He₂³⁺ along a magnetic field of 4.7e7 T

Nuclei of charges 2 and 2 are fixed on the z axis at −0.3 and 0.3, at distances r₁ and r₂ from the electron. In atomic units the nonrelativistic electron has H = ½(p + A)² − 100 − 2/r₁ − 2/r₂, with A = 100(−y, x, 0), so B = 200, and the lowest Landau level is at 0. In the 3D continuum, enclose E, the lowest level with L_z = −2.

Bounds, including those on constants and percentages, are rounded outwards (lower ones down, upper ones up), as are the least and greatest depths. Gaps and percentages come from the printed numbers.

A share 0.075 of p²/2 holds the united charge's level n = 3 at −(8/9)/0.075, and lowers the Landau level by 300(1 − √0.925) ≈ 11.5, so E ≥ −23.4.

The Landau level n costs 200n. Let Vₙ(z) be the attraction's element between levels 0 and n. A unit charge at the origin has V₀ = 10·[(3 − 4ζ² + 4ζ⁴)g + 6ζ − 4ζ³]/8, with ζ = 10·|z| and g = √π exp(ζ²) erfc ζ. That peaks at (3/8)√(100π) ≤ 6.65, where (Vₙ/V₀)² = 1/12, 3/128 and 5/512 for n = 1, 2, 3, and falls as 1/|z| − 0.015/|z|³. On n ≥ 1, a computed matrix norm gives 1/r ≤ 0.53n√B, so the attraction uses at most 4·0.53/√200 ≤ 0.15 of those levels' cost. Completing the square on them puts E between the lowest levels of the 1D wells V₀ (of all the nuclei) and
  W = V₀ + Y/0.85,  Y = Σ Vₙχₙ over all n ≥ 1.
Freezing z gives χₙ = Vₙ/(200n), and Schur's test allows the smoothed χₙ = (200n + ½p_z²)⁻¹Vₙ. The table's Y is summed from unrounded Vₙ.
z | axial attraction | V₀ | V₁ | V₂ | frozen Y | smoothed Y
0 | 13.3 | 11.6 | 0.769 | 0.11 | 0.0030 | 0.0036
0.3 | ∞ | 16.5 | 3.91 | 2.0 | 0.092 | 0.075
0.35 | 43.1 | 15.4 | 3.19 | 1.5 | 0.058 | 0.052
0.4 | 22.9 | 13.5 | 2.13 | 0.78 | 0.024 | 0.025
0.5 | 12.5 | 10.2 | 0.881 | 0.19 | 0.0040 | 0.0047
0.7 | 7.00 | 6.57 | 0.213 | 0.019 | 2.3e-4 | 2.6e-4
1.3 | 3.25 | 3.21 | 0.0205 | 3.6e-4 | 2.1e-6 | 2.2e-6
4.3 | 0.935 | 0.934 | 4.47e-4 | 5.3e-7 | 1.0e-9 | 1.0e-9

The nodes of u″ = −q²u, q² = 2(depth + ε), count the levels below ε. Take ε = −12.5 with the frozen W's greatest depth in each step, and ε = −10.9 with V₀'s least. Start from u′(0) = 0, by symmetry, and carry q and u′/u unrounded.
z | greatest | q | final u′/u | least | q | final u′/u
0 to 0.1 | 12.4 | 0.447i | 0.0200 | 11.6 | 1.18 | −0.141
0.1 to 0.15 | 13.3 | 1.26 | −0.0601 | 12.3 | 1.67 | −0.283
0.15 to 0.2 | 14.6 | 2.05 | −0.272 | 13.2 | 2.14 | −0.521
0.2 to 0.24 | 15.7 | 2.53 | −0.534 | 14.4 | 2.65 | −0.819
0.24 to 0.31 | 16.7 | 2.90 | −1.18 | 15.5 | 3.03 | −1.56
0.31 to 0.36 | 16.6 | 2.86 | −1.69 | 14.9 | 2.83 | −2.14
0.36 to 0.41 | 15.1 | 2.28 | −2.13 | 13 | 2.05 | −2.63
0.41 to 0.47 | 13.2 | 1.18 | −2.54 | 11 | 0.447 | −3.13
0.47 to 0.54 | 11.1 | 1.67i | −2.85 | 9.17 | 1.86i | −3.70
0.54 to 0.67 | 9.2 | 2.57i | −3.14 | 6.92 | 2.82i | −5.02
Beyond 0.67 the depths 6.95 and 0 add a node if u′/u < −3.33 and −4.67. With 0 and 1 nodes in z > 0, −12.5 ≤ E ≤ −10.9.

With fine steps, and χ₁ to χ_N smoothed and used in the trial f(z)(|0⟩ + Σχₙ|n⟩):
N | lower | upper | gap/binding | seconds
0 | −11.760 | −11.727 | 0.28% | 0.4
1 | −11.7572 | −11.7477 | 0.081% | 0.5
3 | −11.7569 | −11.7502 | 0.057% | 0.4
10 | −11.7569 | −11.7504 | 0.055% | 0.4
40 | −11.7569 | −11.7504 | 0.055% | 0.4
Relative gaps use the electron's binding energy at the best upper bound, 11.7504, or about 320 eV. The adiabatic approximation, which keeps V₀ alone, has its level between −11.7283 and −11.7278. So the fine steps account for a gap of at most 0.0043%, and that approximation misses between 0.18% and 0.25% of the binding. The binding energy is overstated 1.99 times by the shared kinetic energy.

The adiabatic state has ⟨V₀⟩ ≈ 13.0 and √⟨z²⟩ ≈ 0.327 (uncertified), and rms distance from the axis √(6/200) ≈ 0.173.

At spacing R the nuclei repel with 4/R:
R | E from | to | total from | to
0.15 | −15.357 | −15.336 | 11.309 | 11.331
0.3 | −14.174 | −14.160 | −0.841 | −0.826
0.45 | −12.895 | −12.885 | −4.007 | −3.996
0.6 | −11.757 | −11.750 | −5.091 | −5.083
0.9 | −10.065 | −10.059 | −5.621 | −5.614
1.2 | −9.014 | −9.008 | −5.681 | −5.674
2.4 | −7.642 | −7.636 | −5.976 | −5.969
These points don't bracket a minimum. A lone He⁺ with L_z = −2 has its lowest level between −6.779 and −6.775, below every total here.